Slowest relaxation of collisions that conserve two charges

N particles react by
A + C ⇌ 2B, k = 1 forward, 3 back
A + D ⇌ B + C, k = 3 forward, 1 back
A + F ⇌ B + E, k = 2 forward, 2 back
B + D ⇌ 2C, k = 9 forward, 1 back
B + F ⇌ C + E, k = 3 forward, 1 back
C + F ⇌ D + E, k = 1 forward, 3 back
at rates k·nn′/N, or k·n(n − 1)/N for like reactants. Bound the master equation's least nonzero decay rate Δ, over all compositions, as N → ∞.

All bounds are rounded outwards (lower ones down, upper ones up). The percentage width comes from the printed bounds.

Write dp/dt = −Hp/N. Detailed balance holds at A:B:C:D:E:F = 1:1:3:1:2:2, so H is similar to a sum of positive terms hᵢⱼ, one for each pair of particles. It conserves n(B) + 2n(C) + 3n(D) − n(E) and n(B) + 2n(C) + 3n(D) + n(F). Two particles: H = [[1,−6], [−1,6]] on AC,BB; H = [[3,−1], [−3,1]] on AD,BC; H = [[2,−2], [−2,2]] on AF,BE; H = [[9,−2], [−9,2]] on BD,CC; H = [[3,−1], [−3,1]] on BF,CE; H = [[1,−3], [−1,3]] on CF,DE; and H = 0 on any other pair. So a pair term has norm 11.

Upper bounds. The fractions obey a′ = −ac − 3ad − 2af + 3b² + bc + 2be, b′ = 2ac + 3ad + 2af − 6b² − bc − 9bd − 2be − 3bf + c² + ce, c′ = −ac + 3ad + 3b² − bc + 18bd + 3bf − 2c² − ce − cf + 3de, d′ = −3ad + bc − 9bd + c² + cf − 3de, e′ = 2af − 2be + 3bf − ce + cf − 3de, f′ = −2af + 2be − 3bf + ce − cf + 3de. Near an equilibrium, linear observables are eigenfunctions up to an error of order 1/√N, so each nonzero eigenvalue x of the linearized dynamics is at least Δ. Among the species present, its matrix is minus the Jacobian. For absent species it is instead minus the rate matrix of one such particle in that background, which counts as lost when a reaction leaves two of them. A search for equilibria with low x gave these examples. By composition A:B:C:D:E:F,
1:0:0:0:0:0 has [[0,0,0,0,0,0], [0,0,0,0,0,0], [0,0,1,0,0,0], [0,0,0,3,0,0], [0,0,0,0,0,0], [0,0,0,0,0,2]], x³(x − 1)(x − 2)(x − 3) = 0, so Δ ≤ 1.
0:0:0:0:1:0 has [[0,0,0,0,0,0], [0,2,0,0,0,0], [0,0,1,0,0,0], [0,0,0,3,0,0], [0,0,0,0,0,0], [0,0,0,0,0,0]], x³(x − 1)(x − 2)(x − 3) = 0, so Δ ≤ 1.
0:0:0:0:0:1 has [[2,0,0,0,0,0], [0,3,0,0,0,0], [0,0,1,0,0,0], [0,0,0,0,0,0], [0,0,0,0,0,0], [0,0,0,0,0,0]], x³(x − 1)(x − 2)(x − 3) = 0, so Δ ≤ 1.
1:0:0:0:1:0 has [[0,0,0,0,0,0], [0,1,0,0,0,−1], [0,0,1,0,0,0], [0,0,0,3,0,0], [0,0,0,0,0,0], [0,−1,0,0,0,1]], x³(x − 1)(x − 2)(x − 3) = 0, so Δ ≤ 1.
0:0:0:0:2:1 has [[2,−4,0,0,0,0], [−2,7,−2,0,0,0], [0,−3,3,−6,0,0], [0,0,−1,6,0,0], [0,0,0,0,0,0], [0,0,0,0,0,0]]/3, x³(9x³ − 54x² + 93x − 38) = 0, so Δ ≤ 0.5921.
64:16:12:1:768:192 has [[399,−1644,48,192,−32,128], [−411,2325,−904,−48,20,−80], [9,−678,1088,−2784,9,−36], [3,−3,−232,2640,3,−12], [−384,960,576,2304,47,−188], [384,−960,−576,−2304,−47,188]]/1053, so Δ ≤ 0.7688.

Lower bounds. H² sums products of pair terms that coincide (≥ 0), share one particle (T) or are disjoint (R ≥ 0). If T + tR ≥ κH for n particles and some fixed t, averaging over the n-subsets of N particles gives T + tR(n − 3)/(N − 3) ≥ κH(N − 2)/(n − 2). For large N the left side is at most H², so Δ ≥ κ/(n − 2). For n = 3, κ is the least generalized eigenvalue away from the zero mode. On the worst classes of connected states on which H acts, leaving out repeated spectra:
AAC,ABB: H = [[2,−6], [−2,6]], T = [[2,−6], [−2,6]], κ = 1
AAF,ABE: H = [[4,−2], [−4,2]], T = [[8,−4], [−8,4]], κ = 2
ABD,ACC,BBC: H = [[12,−2,−2], [−9,4,−6], [−3,−2,8]], T = [[57,−6,−20], [−27,10,−12], [−30,−4,32]], 5κ² − 40κ + 68 = 0, κ = (20 − 2√15)/5
ABF,ACE,BBE: H = [[5,−1,−4], [−3,2,−6], [−2,−1,10]], T = [[16,1,−38], [3,2,−18], [−19,−3,56]], 7κ² − 48κ + 29 = 0, κ = (24 − √373)/7
ACD,BBD,BCC: H = [[4,−6,−2], [−1,24,−2], [−3,−18,4]], T = [[9,−90,4], [−15,378,−32], [6,−288,28]], 5κ² − 86κ + 114 = 0, κ = (43 − √1279)/5
ACF,ADE,BBF,BCE: H = [[4,−3,−6,−2], [−1,6,0,−1], [−1,0,12,−1], [−2,−3,−6,4]], T = [[10,−12,−42,1], [−4,18,12,−4], [−7,6,90,−10], [1,−12,−60,13]], 4κ³ − 49κ² + 158κ − 146 = 0, κ = 1.676
ADD,BCD,CCC: H = [[6,−1,0], [−6,10,−6], [0,−9,6]], T = [[18,−12,6], [−72,57,−30], [54,−45,24]], κ² − 7κ + 3 = 0, κ = (7 − √37)/2
ADF,BCF,BDE,CCE: H = [[5,−1,−2,0], [−3,5,−3,−2], [−2,−1,14,−2], [0,−3,−9,4]], T = [[12,−4,−27,6], [−12,17,−21,−4], [−27,−7,102,−12], [27,−6,−54,10]], 29κ³ − 310κ² + 632κ + 309 = 0, κ = −0.4053
AFF,BEF,CEE: H = [[4,−2,0], [−4,5,−2], [0,−3,2]], T = [[8,−10,4], [−20,19,−6], [12,−9,2]], (κ + 1)(κ − 4) = 0, κ = −1
BDF,CCF,CDE: H = [[12,−2,−1], [−9,4,−3], [−3,−2,4]], T = [[54,−8,−6], [−36,10,−3], [−18,−2,9]], 5κ² − 32κ + 42 = 0, κ = (16 − √46)/5
BFF,CEF,DEE: H = [[6,−1,0], [−6,2,−6], [0,−1,6]], T = [[18,−4,6], [−24,8,−24], [6,−4,18]], (κ − 2)(κ − 4) = 0, κ = 2
That proves nothing.
For n = 4, t = 1, κ is the least generalized eigenvalue away from the zero mode. On the worst classes of connected states on which H acts, leaving out repeated spectra:
AAFF,ABEF,ACEE,BBEE: H = [[8,−2,0,0], [−8,7,−2,−8], [0,−3,3,−6], [0,−2,−1,14]], T + R = [[48,−22,4,16], [−88,59,−4,−124], [24,−6,6,−36], [16,−31,−6,144]], 3κ³ − 55κ² + 246κ − 116 = 0, κ = 0.5333
ACFF,ADEF,BBFF,BCEF,BDEE,CCEE: H = [[7,−3,−6,−2,0,0], [−2,8,0,−1,−4,0], [−1,0,18,−1,0,0], [−4,−3,−12,8,−6,−4], [0,−2,0,−1,19,−2], [0,0,0,−3,−9,6]], T + R = [[38,−27,−84,−13,24,8], [−18,49,24,−4,−86,12], [−14,6,252,−20,6,4], [−26,−12,−240,73,−90,−28], [8,−43,12,−15,254,−24], [12,27,36,−21,−108,28]], 88κ⁵ − 3569κ⁴ + 51481κ³ − 312521κ² + 715297κ − 258206 = 0, κ = 0.4394
AEFF,BEEF,CEEE: H = [[4,−4,0], [−4,7,−3], [0,−3,3]], T + R = [[16,−28,12], [−28,46,−18], [12,−18,6]], κ² − 6κ − 4 = 0, κ = 3 − √13
AFFF,BEFF,CEEF,DEEE: H = [[6,−2,0,0], [−6,8,−2,0], [0,−6,3,−9], [0,0,−1,9]], T + R = [[24,−20,4,0], [−60,56,−14,18], [36,−42,18,−72], [0,6,−8,54]], (κ − 8)(κ² − 6κ + 2) = 0, κ = 3 − √7
That proves nothing.

Lower bounds on Δ as n grows. Knabe's version uses only the n-particle gap ε and the pair term's norm, and the other columns are κ/(n − 2):
n | largest matrix | gap ε of H ≥ | Knabe (ε − 11)/(n − 2) | t = 0 | t = 1 | t = 100 | seconds
3 | 4 | 3 | none | fails (≈ −1.0) | fails (≈ −1.0) | fails (≈ −1.0) | 0.04
4 | 6 | 3.394 | none | fails (≈ −0.30) | fails (≈ −0.30) | fails (≈ −0.30) | 0.09
5 | 9 | 4 | none | none | none | none | 0.1
7 | 18 | 5.189 | none | 0.237 | 0.237 | 0.237 | 0.7
10 | 40 | 6.973 | none | 0.371 | 0.371 | 0.371 | 2

So 0.371 ≤ Δ ≤ 0.5921, a width of 37% of the upper bound. A worst state (uncertified) at n = 10, t = 100 has mean composition 4:≈0:5:1:62:28%, against 0:0:0:0:67:33% for the best equilibrium above.